An off-centre donor in a parabolic dot

The confinement has ω_x = 0.25, ω_y = 0.25 and ω_z = 0.25. In effective atomic units and without spin, H = ½p² + 0.03125x² + 0.03125y² + 0.03125(z − 1)² − 1/r. Enclose E, the lowest level with L_z = m = 0, in the 3D continuum.

Bounds, including intermediate ones, are rounded outwards (lower ones down, upper ones up), and each ε up to which W ≥ 0 is proved is rounded down. Gaps and percentages come from the printed numbers.

Expanded, H = H₀ − 1/r with H₀ = ½p² + 0.03125ρ² + 0.03125z² − 0.0625z + 0.03125, where ρ² = x² + y². Its transverse frequency is 0.25. Its spectrum in the sector starts at E₀ = 0.25 + 0.5·0.25 = 0.375.

Dropping the harmonic terms leaves the Coulomb level n = 1, so E ≥ −1/2. Giving 0.45p² to the attraction puts its level n = 1 at −0.5/0.9. Then H₀ − 0.45p² starts at 0.375·√0.1 ≥ 0.1185. Together, E ≥ −0.4371. From above, the trial function e^(−λr) with nℓ = 1s has ⟨H⟩ = 0.5λ² − λ + 0.03125 + 0.09375/λ², and λ = 1.1 gives E ≤ −0.3862.

To prove E ≥ ε, show that H − ε has no negative eigenvalue. For a share t of the kinetic energy, write H − ε = [t(p² + λ²)/2 − 1/r] + W. The bracket is diagonal in the Sturmians, which are Coulomb functions with the common exponent λ and ⟨1/r⟩ = 1. Its entries are tλn − 1, with n = radial nodes + ℓ + 1, so only the first few are negative. If W ≥ 0, then W ≥ WP(PWP)⁻¹PW for any projector P (Aronszajn), and with P on a few Sturmians that leaves a finite matrix. For one function φ, with w = ⟨s, Wφ⟩ on each Sturmian s, the determinant changes sign, so that one negative eigenvalue is lifted, if ⟨φ, Wφ⟩ + Σw²/(tλn − 1) < 0. Sturmians left out of a table have w = 0.

Take t = 0.79, λ = 1.2 and ε = −0.397. Then H₀ − 0.395p² starts at 0.375·√0.21 ≥ 0.17184. That is at least ε + tλ²/2 = 0.1718, so W ≥ 0. For the single Sturmian φ with nℓ = 1s,
  Wφ = [0.252/r − 0.29175 + 0.03125ρ² + 0.03125z² − 0.0625z]φ.
The table has each operator's element between s and φ at λ = 1. By scaling, w is their sum with the weights −0.29175/1.2 = −0.243125, 0.03125/1.2³ ≈ 0.0180845, 0.03125/1.2³ ≈ 0.0180845 and −0.0625/1.2² ≈ −0.0434028, plus 0.252 for s = φ.
s (nℓ) | overlap | ρ² | z² | z | w | tλn − 1 | w²/(tλn − 1)
1s | 1 | 2 | 1 | 0 | 0.06313 | −0.052 | −0.07664
2s | −√2/2 | −3√2 | −3√2/2 | 0 | 0.05683 | 0.896 | 0.003605
2p | 0 | 0 | 0 | √2 | −0.06138 | 0.896 | 0.004205
3s | 0 | 2√3 | √3 | 0 | 0.09397 | 1.844 | 0.004789
3p | 0 | 0 | 0 | −√2/2 | 0.03069 | 1.844 | 5.1e-4
3d | 0 | −√6 | √6 | 0 | 0 | 1.844 | 0
4s | 0 | −1 | −1/2 | 0 | −0.02713 | 2.792 | 2.6e-4
4d | 0 | 1 | −1 | 0 | 0 | 2.792 | 0
The last column and ⟨φ, Wφ⟩ = 0.06313 add up to −1.4e-4 < 0. That lifts the bracket's only negative entry, so E ≥ −0.397.

Now P takes all Sturmians with n ≤ N. The upper bound is Rayleigh–Ritz's in the same shells, with its own λ, and both are checked in interval arithmetic.
N | functions | λ | t | lower | upper | gap/binding | seconds, given λ
1 | 1 | 1.2 | 0.79 | −0.3970 | −0.3862 | 0.014 | 0.02
2 | 3 | 1.6 | 0.5138 | −0.39621 | −0.3941 | 0.0027 | 0.03
3 | 6 | 1.3 | 0.708 | −0.395819 | −0.39548 | 4.4e-4 | 0.03
5 | 15 | 1.3 | 0.7081 | −0.3957805 | −0.3957686 | 1.5e-5 | 0.04
7 | 28 | 1.5 | 0.5703 | −0.39577830 | −0.39577798 | 4.2e-7 | 0.04
The binding energy obeys 0.77077798 ≤ E₀ − E ≤ 0.77077830, and relative gaps use its lower end. The earlier lower bounds fall short of the best upper one by 14% (free atom), 5.4% (shared kinetic energy) and 0.16% (one-function projection). For a host like GaAs (mass 0.067, permittivity 12.5) the energy unit is 11.7 meV, so this level lies about 9.02 meV below E₀.

Perturbation theory from −1/2 adds 0.125 at first order, and −0.03149 (ℓ = 0) and −9/1024 (ℓ = 1) at second order. Its total, −0.4153, is below the best lower bound by 2.5% of the binding energy.

Keeping only the lowest angular momenta, at N = 5 and the same λ, with t searched afresh:
max ℓ | its weight in ψ at N = 7 (uncertified) | lower | upper
0 | 0.9931 | −0.39599 | −0.3914
1 | 0.0068 | −0.3957828 | −0.395727
2 | 4.2e-5 | −0.3957809 | −0.3957683
3 | 2.6e-7 | −0.3957805 | −0.3957686

At N = 5 and λ = 1.3, a small t leaves more Sturmians with tλn < 1, and a large t makes W ≥ 0 fail sooner:
t | 1/(tλ) | W ≥ 0 is proved up to ε = | lower
0.07 | 11.0 | 0.3024 | none found
0.2 | 3.85 | 0.1664 | −0.39593
0.4 | 1.92 | −0.0476 | −0.395809
0.7081 | 1.09 | −0.39575 | −0.3957805
0.85 | 0.905 | −0.5731 | −0.574

The best Ritz function's moments (uncertified), with the first trial's in brackets, are ⟨1/r⟩ ≈ 1.10 (1.10), ⟨ρ²⟩ ≈ 1.45 (1.65), ⟨z²⟩ ≈ 0.761 (0.826) and ⟨z⟩ ≈ 0.140 (0).

Other levels, bounded the same way:
sector | level | lower | upper | level − E ≥ | ≤
m = 1 | 1 | 0.22201 | 0.22204 | 0.61778 | 0.61782
m = 2 | 1 | 0.56687 | 0.56688 | 0.96264 | 0.96266

The sector's lowest level of H + gz is concave in g, and its slope is the mean ⟨z⟩. So the chords between lower bounds at ±g and E ≤ −0.39577798 enclose that mean.
g | lower at g | lower at −g | mean ≥ | ≤
0.02 | −0.39344133 | −0.39906004 | 0.116 | 0.165
0.002 | −0.39550286 | −0.39606348 | 0.1375 | 0.1428
0.0002 | −0.39575040 | −0.39580657 | 0.1379 | 0.1430